Local energies for hard-core bosons on an open chain of six sites

The bonds ⟨ij⟩ are 1–2, 2–3, 3–4, 4–5, 5–6. N bosons, at most one to a site, have H = Σ [V nᵢnⱼ − t(bᵢ†bⱼ + bⱼ†bᵢ)]. Enclose the lowest eigenvalue E₀ for
  (a) N = 3; t = 1; V = −1
  (b) N = 3; t = 3; V = 2
  (c) N = 3; t = 3; V = 8

Bounds are rounded outwards (lower ones down, upper ones up). Percentages come from the rounded numbers as printed.

(a) No off-diagonal element is positive, so by Perron–Frobenius some ground state is nonnegative and has every symmetry. Up to the site permutation (1 6)(2 5)(3 4), the amplitudes (with their weights) are ψ₁ on 111000 (2), ψ₂ on 110100 (2), ψ₃ on 110010 (2), ψ₄ on 110001 (2), ψ₅ on 101100 (2), ψ₆ on 101010 (2), ψ₇ on 101001 (2), ψ₈ on 100110 (2), ψ₉ on 011100 (2), ψ₁₀ on 011010 (2). The weight w counts the configurations that share an amplitude. H is symmetric for the squared norm Σ wψ², and ⟨H⟩ = Σ wψ(Hψ)/Σ wψ². On the amplitudes, H acts as
  (Hψ)₁ = −2ψ₁ − ψ₂
  (Hψ)₂ = −ψ₁ − ψ₂ − ψ₃ − ψ₅
  (Hψ)₃ = −ψ₂ − ψ₃ − ψ₄ − ψ₆
  (Hψ)₄ = −ψ₃ − ψ₄ − ψ₇
  (Hψ)₅ = −ψ₂ − ψ₅ − ψ₆ − ψ₉
  (Hψ)₆ = −ψ₃ − ψ₅ − ψ₇ − ψ₈ − ψ₁₀
  (Hψ)₇ = −ψ₄ − ψ₆ − ψ₇ − ψ₈
  (Hψ)₈ = −ψ₆ − ψ₇ − ψ₈ − ψ₁₀
  (Hψ)₉ = −ψ₅ − 2ψ₉ − ψ₁₀
  (Hψ)₁₀ = −ψ₆ − ψ₈ − ψ₉ − 2ψ₁₀
The row sums are −3, −4, −4, −3, −4, −5, −4, −4, −4, −5, so E₀ ≥ −5 (Gershgorin).

For any positive ψ, the lowest level is a weighted average of the entry-by-entry ratios Hψ/ψ, as the overlap of ψ with that nonnegative ground state shows. So the least ratio is a lower bound (Barta), while ⟨H⟩ is an upper bound. ψ = (1, 2, 3, 2, 3, 4, 3, 4, 4, 5) gives Hψ = (−4, −9, −11, −8, −13, −18, −13, −16, −16, −22), with ratios of about −4, −4.5, −3.67, −4, −4.33, −4.5, −4.33, −4, −4, −4.4. The least gives E₀ ≥ −9/2 = −4.5, and ⟨H⟩ = (−8 − 36 − 66 − 32 − 78 − 144 − 78 − 128 − 128 − 220)/(2 + 8 + 18 + 8 + 18 + 32 + 18 + 32 + 32 + 50) = −459/109 ≤ −4.2110.

ψ = (3, 6, 7, 5, 9, 12, 9, 11, 11, 15) gives Hψ = (−12, −25, −30, −21, −38, −51, −37, −47, −46, −64), with ratios of about −4, −4.17, −4.29, −4.2, −4.22, −4.25, −4.11, −4.27, −4.18, −4.27. The least gives E₀ ≥ −30/7 ≥ −4.2858, and ⟨H⟩ = (−72 − 300 − 420 − 210 − 684 − 1224 − 666 − 1034 − 1012 − 1920)/(18 + 72 + 98 + 50 + 162 + 288 + 162 + 242 + 242 + 450) = −3771/892 ≤ −4.2275.

Hence −4.2858 ≤ E₀ ≤ −4.2275, a gap of 2.6% of the trial energy's depth below the best unsymmetrized configuration (at −2). Numerically (uncertified) E₀ ≈ −4.2288, so the lower bound has 98% of the slack.

(b) Now
  (Hψ)₁ = 4ψ₁ − 3ψ₂
  (Hψ)₂ = −3ψ₁ + 2ψ₂ − 3ψ₃ − 3ψ₅
  (Hψ)₃ = −3ψ₂ + 2ψ₃ − 3ψ₄ − 3ψ₆
  (Hψ)₄ = −3ψ₃ + 2ψ₄ − 3ψ₇
  (Hψ)₅ = −3ψ₂ + 2ψ₅ − 3ψ₆ − 3ψ₉
  (Hψ)₆ = −3ψ₃ − 3ψ₅ − 3ψ₇ − 3ψ₈ − 3ψ₁₀
  (Hψ)₇ = −3ψ₄ − 3ψ₆ − 3ψ₇ − 3ψ₈
  (Hψ)₈ = −3ψ₆ − 3ψ₇ + 2ψ₈ − 3ψ₁₀
  (Hψ)₉ = −3ψ₅ + 4ψ₉ − 3ψ₁₀
  (Hψ)₁₀ = −3ψ₆ − 3ψ₈ − 3ψ₉ − ψ₁₀
The row sums are 1, −7, −7, −4, −7, −15, −12, −7, −2, −10, so E₀ ≥ −15.

ψ = (1, 2, 3, 3, 3, 6, 6, 4, 2, 4) gives Hψ = (−2, −17, −27, −21, −24, −60, −57, −40, −13, −40), with ratios −2, −8.5, −9, −7, −8, −10, −9.5, −10, −6.5, −10. The least gives E₀ ≥ −10, and ⟨H⟩ = (−4 − 68 − 162 − 126 − 144 − 720 − 684 − 320 − 52 − 320)/(2 + 8 + 18 + 18 + 18 + 72 + 72 + 32 + 8 + 32) = −65/7 ≤ −9.2857.

ψ = (1, 4, 7, 6, 7, 17, 16, 12, 5, 12) gives Hψ = (−8, −37, −67, −57, −64, −162, −153, −111, −37, −114), with ratios of about −8, −9.25, −9.57, −9.5, −9.14, −9.53, −9.56, −9.25, −7.4, −9.5. The least gives E₀ ≥ −67/7 ≥ −9.5715, and ⟨H⟩ = (−16 − 296 − 938 − 684 − 896 − 5508 − 4896 − 2664 − 370 − 2736)/(2 + 32 + 98 + 72 + 98 + 578 + 512 + 288 + 50 + 288) = −9502/1009 ≤ −9.4172.

Hence −9.5715 ≤ E₀ ≤ −9.4172, a gap of 1.6% of the trial energy's depth below the best unsymmetrized configuration (at 0). Numerically E₀ ≈ −9.4288, so the lower bound has 92% of the slack.

(c) Now
  (Hψ)₁ = 16ψ₁ − 3ψ₂
  (Hψ)₂ = −3ψ₁ + 8ψ₂ − 3ψ₃ − 3ψ₅
  (Hψ)₃ = −3ψ₂ + 8ψ₃ − 3ψ₄ − 3ψ₆
  (Hψ)₄ = −3ψ₃ + 8ψ₄ − 3ψ₇
  (Hψ)₅ = −3ψ₂ + 8ψ₅ − 3ψ₆ − 3ψ₉
  (Hψ)₆ = −3ψ₃ − 3ψ₅ − 3ψ₇ − 3ψ₈ − 3ψ₁₀
  (Hψ)₇ = −3ψ₄ − 3ψ₆ − 3ψ₇ − 3ψ₈
  (Hψ)₈ = −3ψ₆ − 3ψ₇ + 8ψ₈ − 3ψ₁₀
  (Hψ)₉ = −3ψ₅ + 16ψ₉ − 3ψ₁₀
  (Hψ)₁₀ = −3ψ₆ − 3ψ₈ − 3ψ₉ + 5ψ₁₀
The row sums are 13, −1, −1, 2, −1, −15, −12, −1, 10, −4, so E₀ ≥ −15.

ψ = (1, 1, 2, 2, 2, 6, 6, 3, 1, 3) gives Hψ = (13, −7, −11, −8, −8, −48, −51, −21, 1, −15), with ratios 13, −7, −5.5, −4, −4, −8, −8.5, −7, 1, −5. The least gives E₀ ≥ −17/2 = −8.5, and ⟨H⟩ = (26 − 14 − 44 − 32 − 32 − 576 − 612 − 126 + 2 − 90)/(2 + 2 + 8 + 8 + 8 + 72 + 72 + 18 + 2 + 18) = −107/15 ≤ −7.1333.

ψ = (1, 2, 4, 4, 4, 15, 17, 8, 2, 6) gives Hψ = (10, −11, −31, −31, −25, −117, −132, −50, 2, −45), with ratios of about 10, −5.5, −7.75, −7.75, −6.25, −7.8, −7.76, −6.25, 1, −7.5. The least gives E₀ ≥ −39/5 = −7.8, and ⟨H⟩ = (20 − 44 − 248 − 248 − 200 − 3510 − 4488 − 800 + 8 − 540)/(2 + 8 + 32 + 32 + 32 + 450 + 578 + 128 + 8 + 72) = −5025/671 ≤ −7.4888.

Hence −7.8 ≤ E₀ ≤ −7.4888, a gap of 4.2% of the trial energy's depth below the best unsymmetrized configuration (at 0). Numerically E₀ ≈ −7.5528, so the lower bound has 79% of the slack.